Bounds on ground-state properties from bounds on energies

Example 1: the molecule CH₃NO₂Si (SMILES O=C=NO[SiH3]) with its C–N bond stretched to 1.75 Å, in the valence orbitals of 6-31G

The molecule CH₃NO₂Si (SMILES O=C=NO[SiH3], with its heavy atoms numbered from the left), with its C–N bond stretched from 1.19 to 1.75 Å. Its nuclei are fixed at these points, in Å:
O1 −0.81 −2.899 0
C −0.286 −1.864 0
N 0.895 −0.573 0
O4 0.96 0.771 0
Si −0.291 1.848 0
H6 −1.12 1.661 −1.19
H7 −1.12 1.661 1.19
H8 0.557 3.024 0
We keep 28 electrons in 23 localized RHF/6-31G valence orbitals, freeze 18 core electrons and leave out everything beyond the span of the intrinsic atomic orbitals (built on a minimal ANO-RCC basis). Filled in Hartree–Fock: 1 = sp(O1), 2 = σ(O1–C), 3 = πz(O1–C), 4 = π(O1–C), 5 = σ(C–N), 6 = s(N), 7 = pz(N), 8 = σ(N–O4), 9 = sp(O4), 10 = pz(O4), 11 = σ(O4–Si), 12 = σ(Si–H6), 13 = σ(Si–H7), 14 = σ(Si–H8). Empty: 15 = σ*(O1–C), 16 = πz*(O1–C), 17 = π*(O1–C), 18 = σ*(C–N), 19 = σ*(N–O4), 20 = σ*(O4–Si), 21 = σ*(Si–H6), 22 = σ*(Si–H7), 23 = σ*(Si–H8).

H is the Hamiltonian in these orbitals, defined by its integrals rounded to doubles, and E₀ is its lowest singlet energy, in this finite basis and not the continuum. Energies are in millihartree, measured from the Hartree–Fock energy, rounded to −532.31525 hartree. Hartree–Fock means the solution that our iterations reach, which need not be the lowest. Bounds are proved, rounding errors included, and other numbers are only computed. The bounds are rounded outwards, and the windows between them come from the printed numbers. A solve can stop short of its optimum, usually by under 0.1 millihartree, so two solves of the same program can differ slightly.

A lower bound L comes from a semidefinite program that writes H − L as a sum of squares, plus terms that vanish at this electron number and spin. The P, Q and G conditions supply the squares O†O in which O is a sum of terms a_p a_q (P), of terms a†_p a†_q (Q), or of terms a†_p a_q and a constant (G). The T2′ condition supplies (C + u)†(C + u) + (C + v)(C + v)†, whose three-body parts cancel. Here C is a sum of cubic terms a†_p a_q a_r, and u and v are sums of single annihilators. We use the doublet part of T2′, in which C has spin ½ and is a sum of terms E_pq a_r, where E_pq = a†_p↑ a_q↑ + a†_p↓ a_q↓. The dual program minimizes the energy over one- and two-electron density matrices that give the vanishing terms a zero mean and no allowed square a negative one. No real state need have these relaxed density matrices.

An upper bound comes from a trial state, for which we try two or more choices of orbitals and starting point, suggested by a rough solve with T2′, and keep the most promising. Apart from the bound, we compute the state's second-order perturbation correction, from a random sample of its terms if there are too many to sum. After the rough solve, each solve starts near the trial state's density matrices or from an earlier solution, so a relaxed value that hardly affects the lower bound can stay too close to the trial state's.

A selected-CI trial state of about 1 million determinants in localized orbitals gives E₀ ≤ −296.66, and second-order perturbation theory would lower its energy by 1.6. P, Q and G give E₀ ≥ −404.30, so the window between the bounds is 107.64 wide. Adding T2′ gives E₀ ≥ −305.24, a window of 8.58.

To bound the mean of an observable A, let E(λ) be the lowest singlet energy of H + λ(A − m), where m is the trial state's mean, rounded. Every lowest singlet of H has E(λ) ≤ E₀ + λ(⟨A⟩ − m), and E₀ ≤ U = −296.66. So a lower bound L on E(λ) gives ⟨A⟩ ≥ m − (U − L)/λ if λ > 0, and ⟨A⟩ ≤ m + (U − L)/|λ| if λ < 0.

If the window is W at λ = 0 and L falls by χλ²/2, the best |λ| is √(2W/χ), which bounds ⟨A⟩ to within √(2Wχ). We estimate χ as 2σ²/Δ, where σ² is the squared norm of (A − m)ψ and Δ is its mean excitation energy, both within the determinants of the trial state ψ. Each solve also gives the relaxed mean of A, and so that of H itself, which is L − λ(relaxed mean of A − m). At the best λ this equals U. So we raise |λ| if it lies below U, and lower |λ| if it lies above. For each sign we stop when it is near U, when the relaxed mean of A is nearly at the end of its range, or after four tries.

Observable 1 is the ionic weight, the sum of n↑n↓ over the orbitals (σ(N–O4) ± σ*(N–O4))/√2, which lie mostly at the bond's two ends. Its mean is 0.500 in Hartree–Fock and m = 0.416 in the trial state. The relaxed density matrices give 0.422 with P, Q and G, and 0.417 with T2′. Here σ² = 0.25 and Δ = 2000, so χ ≈ 2.5×10⁻⁴.

With P, Q and G, W ≈ 110, so we start at |λ| = 940 and expect ±0.23.
λ | relaxed mean of A | E(λ) ≥ | ⟨A⟩ | relaxed mean of H − U
940 | 0.184 | −523.81 | ≥ m − 227.15/940 ≥ 0.174 | −9
−940 | 1.901 | −1135.25 | ≤ m + 838.59/940 ≤ 1.309 | 557
−350 | 0.759 | −450.00 | ≤ m + 153.34/350 ≤ 0.855 | −33
−430 | 1.064 | −488.32 | ≤ m + 191.66/430 ≤ 0.862 | 87
−380 | 0.852 | −461.59 | ≤ m + 164.93/380 ≤ 0.851 | 1
So 0.174 ≤ ⟨A⟩ ≤ 0.851.

With T2′, W ≈ 8.6, so we start at |λ| = 260 and expect ±0.066.
λ | relaxed mean of A | E(λ) ≥ | ⟨A⟩ | relaxed mean of H − U
260 | 0.346 | −314.46 | ≥ m − 17.80/260 ≥ 0.347 | 0.4
−260 | 0.511 | −316.80 | ≤ m + 20.14/260 ≤ 0.494 | 4.6
−210 | 0.489 | −312.66 | ≤ m + 16.00/210 ≤ 0.493 | −0.7
So 0.347 ≤ ⟨A⟩ ≤ 0.493.

Observable 2 is the product S·S′ of the spins in the orbitals (πz(O1–C) ± πz*(O1–C))/√2, which lie mostly at the bond's two ends. Its mean is −0.375 in Hartree–Fock and m = −0.385 in the trial state. The relaxed density matrices give −0.398 with P, Q and G, and −0.377 with T2′. Here σ² = 0.14 and Δ = 1000, so χ ≈ 2.8×10⁻⁴.

With P, Q and G, W ≈ 110, so we start at |λ| = 890 and expect ±0.25.
λ | relaxed mean of A | E(λ) ≥ | ⟨A⟩ | relaxed mean of H − U
890 | −0.628 | −549.00 | ≥ m − 252.34/890 ≥ −0.669 | −36
1100 | −0.650 | −602.47 | ≥ m − 305.81/1100 ≥ −0.664 | −14
−890 | 0.162 | −666.82 | ≤ m + 370.16/890 ≤ 0.031 | 117
−600 | 0.005 | −527.16 | ≤ m + 230.50/600 ≤ 0.000 | 4
So −0.664 ≤ ⟨A⟩ ≤ 0.000.

With T2′, W ≈ 8.6, so we start at |λ| = 250 and expect ±0.069.
λ | relaxed mean of A | E(λ) ≥ | ⟨A⟩ | relaxed mean of H − U
250 | −0.475 | −316.34 | ≥ m − 19.68/250 ≥ −0.464 | 2.8
220 | −0.465 | −313.80 | ≥ m − 17.14/220 ≥ −0.463 | 0.5
−250 | −0.220 | −325.72 | ≤ m + 29.06/250 ≤ −0.268 | 12.2
−150 | −0.289 | −312.75 | ≤ m + 16.09/150 ≤ −0.277 | −1.7
So −0.463 ≤ ⟨A⟩ ≤ −0.277.

Observable 3 is the net charge of C, from intrinsic atomic orbitals (built on a minimal ANO-RCC basis), with any outer orbital counted on its own atom. Its mean is 0.408 in Hartree–Fock and m = 0.274 in the trial state. The relaxed density matrices give 0.224 with P, Q and G, and 0.264 with T2′. Here σ² = 1.0 and Δ = 1300, so χ ≈ 0.0015.

With P, Q and G, W ≈ 110, so we start at |λ| = 380 and expect ±0.57.
λ | relaxed mean of A | E(λ) ≥ | ⟨A⟩ | relaxed mean of H − U
380 | −0.652 | −588.54 | ≥ m − 291.88/380 ≥ −0.495 | 60
300 | −0.465 | −521.98 | ≥ m − 225.32/300 ≥ −0.478 | −4
−380 | 1.082 | −548.74 | ≤ m + 252.08/380 ≤ 0.938 | 55
−310 | 0.926 | −497.67 | ≤ m + 201.01/310 ≤ 0.923 | 1
So −0.478 ≤ ⟨A⟩ ≤ 0.923.

With T2′, W ≈ 8.6, so we start at |λ| = 110 and expect ±0.16.
λ | relaxed mean of A | E(λ) ≥ | ⟨A⟩ | relaxed mean of H − U
110 | 0.006 | −320.46 | ≥ m − 23.80/110 ≥ 0.057 | 5.7
83 | 0.069 | −314.08 | ≥ m − 17.42/83 ≥ 0.064 | −0.4
−110 | 0.519 | −318.21 | ≤ m + 21.55/110 ≤ 0.470 | 5.4
−84 | 0.459 | −312.61 | ≤ m + 15.95/84 ≤ 0.464 | −0.4
So 0.064 ≤ ⟨A⟩ ≤ 0.464.

Observable 4 is the probability n↑n↓ that πz*(O1–C) holds two electrons. Its mean is 0.000 in Hartree–Fock and m = 0.019 in the trial state. The relaxed density matrices give 0.038 with P, Q and G, and 0.018 with T2′. Here σ² = 0.018 and Δ = 1100, so χ ≈ 3.3×10⁻⁵.

With P, Q and G, W ≈ 110, so we start at |λ| = 2600 and expect ±0.085.
λ | relaxed mean of A | E(λ) ≥ | ⟨A⟩ | relaxed mean of H − U
2600 | 0.001 | −439.29 | ≥ m − 142.63/2600 ≥ −0.036 | −96
−2600 | 0.995 | −2426.09 | ≤ m + 2129.43/2600 ≤ 0.839 | 408
−1100 | 0.975 | −970.07 | ≤ m + 673.41/1100 ≤ 0.632 | 378
−490 | 0.406 | −465.21 | ≤ m + 168.55/490 ≤ 0.363 | 21
So −0.036 ≤ ⟨A⟩ ≤ 0.363. The lower end is no news, as A ≥ 0 in any state.

With T2′, W ≈ 8.6, so we start at |λ| = 720 and expect ±0.024.
λ | relaxed mean of A | E(λ) ≥ | ⟨A⟩ | relaxed mean of H − U
720 | 0.005 | −312.66 | ≥ m − 16.00/720 ≥ −0.004 | −5.9
1400 | 0.0026 | −323.17 | ≥ m − 26.51/1400 ≥ 0.000 | −3.6
1900 | 0.0018 | −331.60 | ≥ m − 34.94/1900 ≥ 0.000 | −2.3
−720 | 0.920 | −493.80 | ≤ m + 197.14/720 ≤ 0.293 | 451.6
−81 | 0.025 | −305.44 | ≤ m + 8.78/81 ≤ 0.128 | −8.3
−220 | 0.049 | −307.74 | ≤ m + 11.08/220 ≤ 0.070 | −4.5
−280 | 0.067 | −310.02 | ≤ m + 13.36/280 ≤ 0.067 | 0.1
So 0.000 ≤ ⟨A⟩ ≤ 0.067. The lower end is no news, as A ≥ 0 in any state.

Observable 5 is the kinetic energy of the electrons that aren't frozen, in hartree. Its mean is 55.144 in Hartree–Fock and m = 55.200 in the trial state. The relaxed density matrices give 55.392 with P, Q and G, and 55.233 with T2′. Here σ² = 12 and Δ = 1400, so χ ≈ 0.017.

With P, Q and G, W ≈ 110, so we start at |λ| = 110 and expect ±1.9.
λ | relaxed mean of A | E(λ) ≥ | ⟨A⟩ | relaxed mean of H − U
110 | 53.185 | −511.51 | ≥ m − 214.85/110 ≥ 53.246 | 7
−110 | 58.630 | −591.72 | ≤ m + 295.06/110 ≤ 57.883 | 82
−81 | 57.656 | −506.43 | ≤ m + 209.77/81 ≤ 57.790 | −11
So 53.246 ≤ ⟨A⟩ ≤ 57.790.

With T2′, W ≈ 8.6, so we start at |λ| = 32 and expect ±0.54.
λ | relaxed mean of A | E(λ) ≥ | ⟨A⟩ | relaxed mean of H − U
32 | 54.523 | −315.73 | ≥ m − 19.07/32 ≥ 54.604 | 2.6
28 | 54.605 | −313.18 | ≥ m − 16.52/28 ≥ 54.610 | 0.1
−32 | 56.018 | −318.60 | ≤ m + 21.94/32 ≤ 55.886 | 4.2
−26 | 55.863 | −314.17 | ≤ m + 17.51/26 ≤ 55.874 | −0.3
So 54.610 ≤ ⟨A⟩ ≤ 55.874.

Observable 6 is the bond order, half the occupation of σ(N–O4) minus half that of σ*(N–O4). Its mean is 1.000 in Hartree–Fock and m = 0.956 in the trial state. The relaxed density matrices give 0.929 with P, Q and G, and 0.952 with T2′. Here σ² = 0.060 and Δ = 1900, so χ ≈ 6.3×10⁻⁵.

With P, Q and G, W ≈ 110, so we start at |λ| = 1900 and expect ±0.12.
λ | relaxed mean of A | E(λ) ≥ | ⟨A⟩ | relaxed mean of H − U
1900 | −0.838 | −2393.41 | ≥ m − 2096.75/1900 ≥ −0.148 | 1312
470 | 0.718 | −449.30 | ≥ m − 152.64/470 ≥ 0.631 | −41
620 | 0.492 | −500.05 | ≥ m − 203.39/620 ≥ 0.627 | 84
540 | 0.631 | −468.90 | ≥ m − 172.24/540 ≥ 0.637 | 3
−1900 | 0.988 | −435.30 | ≤ m + 138.64/1900 ≤ 1.029 | −78
−3900 | 0.995 | −507.57 | ≤ m + 210.91/3900 ≤ 1.011 | −59
−6100 | 0.997 | −596.08 | ≤ m + 299.42/6100 ≤ 1.006 | −49
−8500 | 0.998 | −696.55 | ≤ m + 399.89/8500 ≤ 1.004 | −43
So 0.637 ≤ ⟨A⟩ ≤ 1.004. The upper end is no news, as A ≤ 1 in any state.

With T2′, W ≈ 8.6, so we start at |λ| = 520 and expect ±0.033.
λ | relaxed mean of A | E(λ) ≥ | ⟨A⟩ | relaxed mean of H − U
520 | 0.738 | −336.71 | ≥ m − 40.05/520 ≥ 0.878 | 73.3
150 | 0.935 | −307.01 | ≥ m − 10.35/150 ≥ 0.887 | −7.2
260 | 0.914 | −310.35 | ≥ m − 13.69/260 ≥ 0.903 | −2.8
300 | 0.904 | −312.21 | ≥ m − 15.55/300 ≥ 0.904 | 0.0
−520 | 0.976 | −310.58 | ≤ m + 13.92/520 ≤ 0.983 | −3.5
−690 | 0.980 | −314.34 | ≤ m + 17.68/690 ≤ 0.982 | −1.1
So 0.904 ≤ ⟨A⟩ ≤ 0.982.

Example 2: fulminic acid with its C–N bond stretched to 1.55 Å, in 6-31G

The definitions and methods carry over from above, with every symbol now referring to this example.

Fulminic acid (CHNO, SMILES C#[N+][O-]), with its C–N bond stretched from 1.15 to 1.55 Å. Its nuclei are fixed at these points, in Å:
C 0 0 1.438
N 0 0 −0.112
O 0 0 −1.29
H 0 0 2.48
We keep 16 electrons in 26 localized RHF/6-31G orbitals, and freeze 6 core electrons. Filled in Hartree–Fock: 1 = σ(C–N), 2 = πx(C–N), 3 = πy(C–N), 4 = σ(C–H), 5 = σ(N–O), 6 = s(O), 7 = px(O), 8 = py(O). Empty: 9 = σ*(C–N), 10 = πx*(C–N–O), 11 = πy*(C–N–O), 12 = σ*(C–H), 13 = σ*(N–O). Outer (empty, and beyond the valence shells): 14–17 = s, px, py, pz on C; 18–21 = s, px, py, pz on N; 22–25 = s, px, py, pz on O; 26 = s on H.

Energies are in millihartree, measured from the Hartree–Fock energy, rounded to −167.32262 hartree.

A selected-CI trial state of about 1 million determinants in localized orbitals gives E₀ ≤ −452.41, and second-order perturbation theory would lower its energy by 4.8. P, Q and G give E₀ ≥ −571.76, so the window between the bounds is 119.35 wide. Adding T2′ gives E₀ ≥ −464.80, a window of 12.39.

Every lowest singlet of H has E(λ) ≤ E₀ + λ(⟨A⟩ − m), and E₀ ≤ U = −452.41.

Observable 1 is the net charge of O, from intrinsic atomic orbitals (built on a minimal ANO-RCC basis), with any outer orbital counted on its own atom. Its mean is −0.293 in Hartree–Fock and m = −0.210 in the trial state. The relaxed density matrices give −0.164 with P, Q and G, and −0.200 with T2′. Here σ² = 0.72 and Δ = 1300, so χ ≈ 0.0011.

With P, Q and G, W ≈ 120, so we start at |λ| = 470 and expect ±0.51.
λ | relaxed mean of A | E(λ) ≥ | ⟨A⟩ | relaxed mean of H − U
470 | −0.895 | −733.29 | ≥ m − 280.88/470 ≥ −0.808 | 41
400 | −0.807 | −688.45 | ≥ m − 236.04/400 ≥ −0.801 | 3
−470 | 0.671 | −791.68 | ≤ m + 339.27/470 ≤ 0.512 | 75
−360 | 0.482 | −705.19 | ≤ m + 252.78/360 ≤ 0.493 | −4
So −0.801 ≤ ⟨A⟩ ≤ 0.493.

With T2′, W ≈ 12, so we start at |λ| = 150 and expect ±0.16.
λ | relaxed mean of A | E(λ) ≥ | ⟨A⟩ | relaxed mean of H − U
150 | −0.466 | −483.42 | ≥ m − 31.01/150 ≥ −0.417 | 7
110 | −0.397 | −474.57 | ≥ m − 22.16/110 ≥ −0.412 | −2
−150 | 0.076 | −486.99 | ≤ m + 34.58/150 ≤ 0.021 | 8
−110 | 0.002 | −477.02 | ≤ m + 24.61/110 ≤ 0.014 | −1
So −0.412 ≤ ⟨A⟩ ≤ 0.014.

Observable 2 is the occupation of πy*(C–N–O). Its mean is 0.000 in Hartree–Fock and m = 0.217 in the trial state. The relaxed density matrices give 0.266 with P, Q and G, and 0.240 with T2′. Here σ² = 0.30 and Δ = 860, so χ ≈ 7.0×10⁻⁴.

With P, Q and G, W ≈ 120, so we start at |λ| = 590 and expect ±0.41.
λ | relaxed mean of A | E(λ) ≥ | ⟨A⟩ | relaxed mean of H − U
590 | 0.056 | −633.52 | ≥ m − 181.11/590 ≥ −0.090 | −86
1200 | 0.031 | −740.84 | ≥ m − 288.43/1200 ≥ −0.024 | −65
1900 | 0.020 | −875.16 | ≥ m − 422.75/1900 ≥ −0.006 | −48
2500 | 0.015 | −994.87 | ≥ m − 542.46/2500 ≥ 0.000 | −37
−590 | 1.928 | −1289.40 | ≤ m + 836.99/590 ≤ 1.636 | 172
−360 | 1.839 | −903.52 | ≤ m + 451.11/360 ≤ 1.471 | 133
−240 | 1.628 | −718.65 | ≤ m + 266.24/240 ≤ 1.327 | 72
−190 | 1.355 | −653.83 | ≤ m + 201.42/190 ≤ 1.278 | 15
So 0.000 ≤ ⟨A⟩ ≤ 1.278. The lower end is no news, as A ≥ 0 in any state.

With T2′, W ≈ 12, so we start at |λ| = 190 and expect ±0.13.
λ | relaxed mean of A | E(λ) ≥ | ⟨A⟩ | relaxed mean of H − U
190 | 0.116 | −474.94 | ≥ m − 22.53/190 ≥ 0.098 | −3
220 | 0.107 | −478.10 | ≥ m − 25.69/220 ≥ 0.100 | −1
−190 | 1.292 | −535.51 | ≤ m + 83.10/190 ≤ 0.655 | 121
−50 | 0.331 | −467.98 | ≤ m + 15.57/50 ≤ 0.529 | −10
−85 | 0.445 | −473.82 | ≤ m + 21.41/85 ≤ 0.469 | −2
So 0.100 ≤ ⟨A⟩ ≤ 0.469.

Observable 3 is the number of electrons in the outer orbitals. Its mean is 0.000 in Hartree–Fock and m = 0.079 in the trial state. The relaxed density matrices give 0.133 with P, Q and G, and 0.089 with T2′. Here σ² = 0.12 and Δ = 3000, so χ ≈ 8.0×10⁻⁵.

With P, Q and G, W ≈ 120, so we start at |λ| = 1700 and expect ±0.14.
λ | relaxed mean of A | E(λ) ≥ | ⟨A⟩ | relaxed mean of H − U
1700 | 0.030 | −600.53 | ≥ m − 148.12/1700 ≥ −0.009 | −65
2600 | 0.019 | −650.04 | ≥ m − 197.63/2600 ≥ 0.002 | −42
3300 | 0.014 | −693.85 | ≥ m − 241.44/3300 ≥ 0.005 | −27
3800 | 0.012 | −726.90 | ≥ m − 274.49/3800 ≥ 0.006 | −20
−1700 | 12.129 | −8271.22 | ≤ m + 7818.81/1700 ≤ 4.679 | 12666
−170 | 0.175 | −584.25 | ≤ m + 131.84/170 ≤ 0.855 | −116
−450 | 0.439 | −633.05 | ≤ m + 180.64/450 ≤ 0.481 | −19
So 0.006 ≤ ⟨A⟩ ≤ 0.481.

With T2′, W ≈ 12, so we start at |λ| = 550 and expect ±0.044.
λ | relaxed mean of A | E(λ) ≥ | ⟨A⟩ | relaxed mean of H − U
550 | 0.049 | −472.01 | ≥ m − 19.60/550 ≥ 0.043 | −3
640 | 0.046 | −474.86 | ≥ m − 22.45/640 ≥ 0.043 | −1
−550 | 1.123 | −523.73 | ≤ m + 71.32/550 ≤ 0.209 | 503
−70 | 0.098 | −465.80 | ≤ m + 13.39/70 ≤ 0.271 | −12
−190 | 0.117 | −469.19 | ≤ m + 16.78/190 ≤ 0.168 | −10
−250 | 0.130 | −471.87 | ≤ m + 19.46/250 ≤ 0.157 | −7
So 0.043 ≤ ⟨A⟩ ≤ 0.157.

Observable 4 is the ionic weight, the sum of n↑n↓ over the orbitals (σ(C–N) ± σ*(C–N))/√2, which lie mostly at the bond's two ends. Its mean is 0.500 in Hartree–Fock and m = 0.442 in the trial state. The relaxed density matrices give 0.452 with P, Q and G, and 0.444 with T2′. Here σ² = 0.25 and Δ = 1900, so χ ≈ 2.6×10⁻⁴.

With P, Q and G, W ≈ 120, so we start at |λ| = 960 and expect ±0.25.
λ | relaxed mean of A | E(λ) ≥ | ⟨A⟩ | relaxed mean of H − U
960 | 0.172 | −725.05 | ≥ m − 272.64/960 ≥ 0.158 | −13
−960 | 1.801 | −1420.53 | ≤ m + 968.12/960 ≤ 1.451 | 337
−460 | 1.519 | −791.61 | ≤ m + 339.20/460 ≤ 1.180 | 156
−290 | 1.068 | −640.97 | ≤ m + 188.56/290 ≤ 1.093 | −7
So 0.158 ≤ ⟨A⟩ ≤ 1.093.

With T2′, W ≈ 12, so we start at |λ| = 300 and expect ±0.079.
λ | relaxed mean of A | E(λ) ≥ | ⟨A⟩ | relaxed mean of H − U
300 | 0.346 | −479.84 | ≥ m − 27.43/300 ≥ 0.350 | 1
−300 | 1.045 | −508.29 | ≤ m + 55.88/300 ≤ 0.629 | 125
−79 | 0.481 | −466.33 | ≤ m + 13.92/79 ≤ 0.619 | −11
−150 | 0.531 | −470.71 | ≤ m + 18.30/150 ≤ 0.564 | −5
−170 | 0.548 | −472.56 | ≤ m + 20.15/170 ≤ 0.561 | −2
So 0.350 ≤ ⟨A⟩ ≤ 0.561.

Observable 5 is the probability n↑n↓ that πy*(C–N–O) holds two electrons. Its mean is 0.000 in Hartree–Fock and m = 0.063 in the trial state. The relaxed density matrices give 0.080 with P, Q and G, and 0.067 with T2′. Here σ² = 0.059 and Δ = 720, so χ ≈ 1.6×10⁻⁴.

With P, Q and G, W ≈ 120, so we start at |λ| = 1200 and expect ±0.20.
λ | relaxed mean of A | E(λ) ≥ | ⟨A⟩ | relaxed mean of H − U
1200 | 0.002 | −632.75 | ≥ m − 180.34/1200 ≥ −0.088 | −107
4300 | 0.000 | −825.46 | ≥ m − 373.05/4300 ≥ −0.024 | −102
−1200 | 0.966 | −1352.80 | ≤ m + 900.39/1200 ≤ 0.814 | 183
−720 | 0.923 | −926.91 | ≤ m + 474.50/720 ≤ 0.723 | 145
−470 | 0.792 | −723.36 | ≤ m + 270.95/470 ≤ 0.640 | 72
−360 | 0.594 | −653.03 | ≤ m + 200.62/360 ≤ 0.621 | −9
So −0.024 ≤ ⟨A⟩ ≤ 0.621. The lower end is no news, as A ≥ 0 in any state.

With T2′, W ≈ 12, so we start at |λ| = 390 and expect ±0.062.
λ | relaxed mean of A | E(λ) ≥ | ⟨A⟩ | relaxed mean of H − U
390 | 0.016 | −476.64 | ≥ m − 24.23/390 ≥ 0.000 | −6
550 | 0.012 | −484.51 | ≥ m − 32.10/550 ≥ 0.004 | −4
660 | 0.010 | −490.27 | ≥ m − 37.86/660 ≥ 0.005 | −3
−390 | 0.635 | −539.61 | ≤ m + 87.20/390 ≤ 0.287 | 136
−98 | 0.111 | −467.13 | ≤ m + 14.72/98 ≤ 0.214 | −10
−170 | 0.167 | −472.46 | ≤ m + 20.05/170 ≤ 0.181 | −2
So 0.005 ≤ ⟨A⟩ ≤ 0.181.

Observable 6 is the bond order, half the occupation of σ(C–N) minus half that of σ*(C–N). Its mean is 1.000 in Hartree–Fock and m = 0.944 in the trial state. The relaxed density matrices give 0.910 with P, Q and G, and 0.935 with T2′. Here σ² = 0.060 and Δ = 1700, so χ ≈ 7.1×10⁻⁵.

With P, Q and G, W ≈ 120, so we start at |λ| = 1800 and expect ±0.13.
λ | relaxed mean of A | E(λ) ≥ | ⟨A⟩ | relaxed mean of H − U
1800 | −0.852 | −2391.14 | ≥ m − 1938.73/1800 ≥ −0.134 | 1294
460 | 0.504 | −650.21 | ≥ m − 197.80/460 ≥ 0.514 | 5
−1800 | 0.984 | −609.37 | ≤ m + 156.96/1800 ≤ 1.032 | −85
−3600 | 0.992 | −689.93 | ≤ m + 237.52/3600 ≤ 1.010 | −65
−5500 | 0.995 | −784.80 | ≤ m + 332.39/5500 ≤ 1.005 | −52
−7400 | 0.997 | −883.93 | ≤ m + 431.52/7400 ≤ 1.003 | −39
So 0.514 ≤ ⟨A⟩ ≤ 1.003. The upper end is no news, as A ≤ 1 in any state.

With T2′, W ≈ 12, so we start at |λ| = 580 and expect ±0.041.
λ | relaxed mean of A | E(λ) ≥ | ⟨A⟩ | relaxed mean of H − U
580 | 0.297 | −577.02 | ≥ m − 124.61/580 ≥ 0.729 | 251
110 | 0.917 | −466.73 | ≥ m − 14.32/110 ≥ 0.813 | −11
230 | 0.879 | −471.97 | ≥ m − 19.56/230 ≥ 0.858 | −5
280 | 0.852 | −475.79 | ≥ m − 23.38/280 ≥ 0.860 | 2
−580 | 0.971 | −472.47 | ≤ m + 20.06/580 ≤ 0.979 | −4
−730 | 0.975 | −476.81 | ≤ m + 24.40/730 ≤ 0.978 | −2
So 0.860 ≤ ⟨A⟩ ≤ 0.978.

Example 3: the singlet C₂H₄O (SMILES [CH]OC), in the valence orbitals of 6-31G

The definitions and methods carry over from above, with every symbol now referring to this example.

The singlet C₂H₄O (SMILES [CH]OC, with its heavy atoms numbered from the left). Its nuclei are fixed at these points, in Å:
C1 −0.124 1.308 0
O 0.479 0.208 0
C3 −0.157 −1.083 0
H4 −1.241 1.21 0
H5 0.172 −1.619 0.89
H6 0.172 −1.619 −0.89
H7 −1.246 −0.978 0
We keep 18 electrons in 16 localized RHF/6-31G valence orbitals, freeze 6 core electrons and leave out everything beyond the span of the intrinsic atomic orbitals (built on a minimal ANO-RCC basis). Filled in Hartree–Fock: 1 = sp(C1), 2 = σ(C1–O), 3 = π(C1–O), 4 = σ(C1–H4), 5 = sp(O), 6 = σ(O–C3), 7 = σ(C3–H5), 8 = σ(C3–H6), 9 = σ(C3–H7). Empty: 10 = σ*(C1–O), 11 = π*(C1–O), 12 = σ*(C1–H4), 13 = σ*(O–C3), 14 = σ*(C3–H5), 15 = σ*(C3–H6), 16 = σ*(C3–H7).

Energies are in millihartree, measured from the Hartree–Fock energy, rounded to −152.72124 hartree.

A selected-CI trial state of about 1 million determinants in localized orbitals gives E₀ ≤ −177.22, and second-order perturbation theory would lower its energy by 0.05. P, Q and G give E₀ ≥ −235.24, so the window between the bounds is 58.02 wide. Adding T2′ gives E₀ ≥ −178.83, a window of 1.61.

Every lowest singlet of H has E(λ) ≤ E₀ + λ(⟨A⟩ − m), and E₀ ≤ U = −177.22.

Observable 1 is the bond order, half the occupation of σ(O–C3) minus half that of σ*(O–C3). Its mean is 1.000 in Hartree–Fock and m = 0.969 in the trial state. The relaxed density matrices give 0.956 with P, Q and G, and 0.967 with T2′. Here σ² = 0.044 and Δ = 1900, so χ ≈ 4.6×10⁻⁵.

With P, Q and G, W ≈ 58, so we start at |λ| = 1600 and expect ±0.073.
λ | relaxed mean of A | E(λ) ≥ | ⟨A⟩ | relaxed mean of H − U
1600 | −0.803 | −1673.21 | ≥ m − 1495.99/1600 ≥ 0.034 | 1339
280 | 0.916 | −243.31 | ≥ m − 66.09/280 ≥ 0.732 | −51
560 | 0.712 | −278.51 | ≥ m − 101.29/560 ≥ 0.788 | 43
490 | 0.802 | −263.90 | ≥ m − 86.68/490 ≥ 0.792 | −5
−1600 | 0.988 | −250.28 | ≤ m + 73.06/1600 ≤ 1.015 | −43
−3300 | 0.995 | −289.49 | ≤ m + 112.27/3300 ≤ 1.004 | −26
−4700 | 0.996 | −326.76 | ≤ m + 149.54/4700 ≤ 1.001 | −23
−6000 | 0.9975 | −363.20 | ≤ m + 185.98/6000 ≤ 1.000 | −15
So 0.792 ≤ ⟨A⟩ ≤ 1.000. The upper end is no news, as A ≤ 1 in any state.

With T2′, W ≈ 1.6, so we start at |λ| = 260 and expect ±0.012.
λ | relaxed mean of A | E(λ) ≥ | ⟨A⟩ | relaxed mean of H − U
260 | 0.9407 | −182.11 | ≥ m − 4.89/260 ≥ 0.950 | 2.5
160 | 0.955 | −180.02 | ≥ m − 2.80/160 ≥ 0.951 | −0.6
180 | 0.9523 | −180.34 | ≥ m − 3.12/180 ≥ 0.951 | −0.1
−260 | 0.9780 | −179.96 | ≤ m + 2.74/260 ≤ 0.980 | −0.4
−300 | 0.9792 | −180.34 | ≤ m + 3.12/300 ≤ 0.980 | −0.1
So 0.951 ≤ ⟨A⟩ ≤ 0.980.

Observable 2 is the number of electrons in the orbitals that Hartree–Fock leaves empty. Its mean is 0.000 in Hartree–Fock and m = 0.224 in the trial state. The relaxed density matrices give 0.341 with P, Q and G, and 0.232 with T2′. Here σ² = 0.43 and Δ = 1600, so χ ≈ 5.4×10⁻⁴.

With P, Q and G, W ≈ 58, so we start at |λ| = 460 and expect ±0.25.
λ | relaxed mean of A | E(λ) ≥ | ⟨A⟩ | relaxed mean of H − U
460 | 0.112 | −251.62 | ≥ m − 74.40/460 ≥ 0.062 | −23
610 | 0.089 | −270.21 | ≥ m − 92.99/610 ≥ 0.071 | −11
−460 | 3.294 | −943.68 | ≤ m + 766.46/460 ≤ 1.891 | 646
−120 | 0.849 | −269.84 | ≤ m + 92.62/120 ≤ 0.996 | −18
−160 | 1.368 | −304.89 | ≤ m + 127.67/160 ≤ 1.022 | 55
−130 | 0.962 | −276.63 | ≤ m + 99.41/130 ≤ 0.989 | −3
So 0.071 ≤ ⟨A⟩ ≤ 0.989.

With T2′, W ≈ 1.6, so we start at |λ| = 77 and expect ±0.042.
λ | relaxed mean of A | E(λ) ≥ | ⟨A⟩ | relaxed mean of H − U
77 | 0.182 | −180.29 | ≥ m − 3.07/77 ≥ 0.184 | 0.2
−77 | 0.337 | −182.81 | ≤ m + 5.59/77 ≤ 0.297 | 3.1
−43 | 0.277 | −180.09 | ≤ m + 2.87/43 ≤ 0.291 | −0.6
−51 | 0.288 | −180.56 | ≤ m + 3.34/51 ≤ 0.290 | −0.1
So 0.184 ≤ ⟨A⟩ ≤ 0.290.

Observable 3 is the occupation of π(C1–O). Its mean is 2.000 in Hartree–Fock and m = 1.961 in the trial state. The relaxed density matrices give 1.942 with P, Q and G, and 1.960 with T2′. Here σ² = 0.053 and Δ = 1200, so χ ≈ 8.8×10⁻⁵.

With P, Q and G, W ≈ 58, so we start at |λ| = 1100 and expect ±0.10.
λ | relaxed mean of A | E(λ) ≥ | ⟨A⟩ | relaxed mean of H − U
1100 | 0.072 | −1423.33 | ≥ m − 1246.11/1100 ≥ 0.828 | 832
240 | 1.810 | −250.75 | ≥ m − 73.53/240 ≥ 1.654 | −37
360 | 1.478 | −284.67 | ≥ m − 107.45/360 ≥ 1.662 | 66
300 | 1.696 | −262.87 | ≥ m − 85.65/300 ≥ 1.675 | −6
−1100 | 1.990 | −253.38 | ≤ m + 76.16/1100 ≤ 2.031 | −44
−2400 | 1.996 | −296.13 | ≤ m + 118.91/2400 ≤ 2.011 | −35
−4000 | 1.998 | −354.19 | ≤ m + 176.97/4000 ≤ 2.006 | −29
So 1.675 ≤ ⟨A⟩ ≤ 2.006. The upper end is no news, as A ≤ 2 in any state.

With T2′, W ≈ 1.6, so we start at |λ| = 190 and expect ±0.017.
λ | relaxed mean of A | E(λ) ≥ | ⟨A⟩ | relaxed mean of H − U
190 | 1.8966 | −183.39 | ≥ m − 6.17/190 ≥ 1.928 | 6.1
80 | 1.945 | −179.45 | ≥ m − 2.23/80 ≥ 1.933 | −1.0
110 | 1.937 | −180.05 | ≥ m − 2.83/110 ≥ 1.935 | −0.2
−190 | 1.9763 | −180.44 | ≤ m + 3.22/190 ≤ 1.978 | −0.3
So 1.935 ≤ ⟨A⟩ ≤ 1.978.

Observable 4 is the probability n↑n↓ that π*(C1–O) holds two electrons. Its mean is 0.000 in Hartree–Fock and m = 0.023 in the trial state. The relaxed density matrices give 0.030 with P, Q and G, and 0.023 with T2′. Here σ² = 0.022 and Δ = 820, so χ ≈ 5.4×10⁻⁵.

With P, Q and G, W ≈ 58, so we start at |λ| = 1500 and expect ±0.079.
λ | relaxed mean of A | E(λ) ≥ | ⟨A⟩ | relaxed mean of H − U
1500 | 0.003 | −255.92 | ≥ m − 78.70/1500 ≥ −0.030 | −49
4100 | 0.001 | −312.30 | ≥ m − 135.08/4100 ≥ −0.010 | −45
−1500 | 0.996 | −1380.52 | ≤ m + 1203.30/1500 ≤ 0.826 | 256
−590 | 0.969 | −500.06 | ≤ m + 322.84/590 ≤ 0.571 | 235
−240 | 0.219 | −251.87 | ≤ m + 74.65/240 ≤ 0.335 | −28
−310 | 0.449 | −272.58 | ≤ m + 95.36/310 ≤ 0.331 | 37
So −0.010 ≤ ⟨A⟩ ≤ 0.331. The lower end is no news, as A ≥ 0 in any state.

With T2′, W ≈ 1.6, so we start at |λ| = 240 and expect ±0.013.
λ | relaxed mean of A | E(λ) ≥ | ⟨A⟩ | relaxed mean of H − U
240 | 0.0122 | −180.40 | ≥ m − 3.18/240 ≥ 0.009 | −0.6
310 | 0.0107 | −181.21 | ≥ m − 3.99/310 ≥ 0.010 | −0.2
−240 | 0.1330 | −185.43 | ≤ m + 8.21/240 ≤ 0.058 | 18.2
−60 | 0.029 | −179.02 | ≤ m + 1.80/60 ≤ 0.053 | −1.4
−110 | 0.038 | −179.54 | ≤ m + 2.32/110 ≤ 0.045 | −0.7
−130 | 0.043 | −179.89 | ≤ m + 2.67/130 ≤ 0.044 | −0.1
So 0.010 ≤ ⟨A⟩ ≤ 0.044.

Observable 5 is the kinetic energy of the electrons that aren't frozen, in hartree. Its mean is 30.469 in Hartree–Fock and m = 30.602 in the trial state. The relaxed density matrices give 30.677 with P, Q and G, and 30.609 with T2′. Here σ² = 9.3 and Δ = 1400, so χ ≈ 0.013.

With P, Q and G, W ≈ 58, so we start at |λ| = 94 and expect ±1.2.
λ | relaxed mean of A | E(λ) ≥ | ⟨A⟩ | relaxed mean of H − U
94 | 29.420 | −289.64 | ≥ m − 112.42/94 ≥ 29.406 | −1
−94 | 32.259 | −313.87 | ≤ m + 136.65/94 ≤ 32.056 | 19
−80 | 32.000 | −292.49 | ≤ m + 115.27/80 ≤ 32.043 | −3
So 29.406 ≤ ⟨A⟩ ≤ 32.043.

With T2′, W ≈ 1.6, so we start at |λ| = 16 and expect ±0.20.
λ | relaxed mean of A | E(λ) ≥ | ⟨A⟩ | relaxed mean of H − U
16 | 30.375 | −180.61 | ≥ m − 3.39/16 ≥ 30.390 | 0.2
−16 | 30.852 | −180.87 | ≤ m + 3.65/16 ≤ 30.831 | 0.4
So 30.390 ≤ ⟨A⟩ ≤ 30.831.

Observable 6 is the net charge of O, from intrinsic atomic orbitals (built on a minimal ANO-RCC basis), with any outer orbital counted on its own atom. Its mean is −0.269 in Hartree–Fock and m = −0.174 in the trial state. The relaxed density matrices give −0.147 with P, Q and G, and −0.172 with T2′. Here σ² = 0.85 and Δ = 1400, so χ ≈ 0.0012.

With P, Q and G, W ≈ 58, so we start at |λ| = 310 and expect ±0.37.
λ | relaxed mean of A | E(λ) ≥ | ⟨A⟩ | relaxed mean of H − U
310 | −0.564 | −293.62 | ≥ m − 116.40/310 ≥ −0.550 | 4
−310 | 0.333 | −316.82 | ≤ m + 139.60/310 ≤ 0.277 | 18
−270 | 0.269 | −297.83 | ≤ m + 120.61/270 ≤ 0.273 | −1
So −0.550 ≤ ⟨A⟩ ≤ 0.273.

With T2′, W ≈ 1.6, so we start at |λ| = 52 and expect ±0.062.
λ | relaxed mean of A | E(λ) ≥ | ⟨A⟩ | relaxed mean of H − U
52 | −0.248 | −180.73 | ≥ m − 3.51/52 ≥ −0.242 | 0.3
−52 | −0.094 | −180.96 | ≤ m + 3.74/52 ≤ −0.102 | 0.4
−45 | −0.105 | −180.43 | ≤ m + 3.21/45 ≤ −0.102 | −0.1
So −0.242 ≤ ⟨A⟩ ≤ −0.102.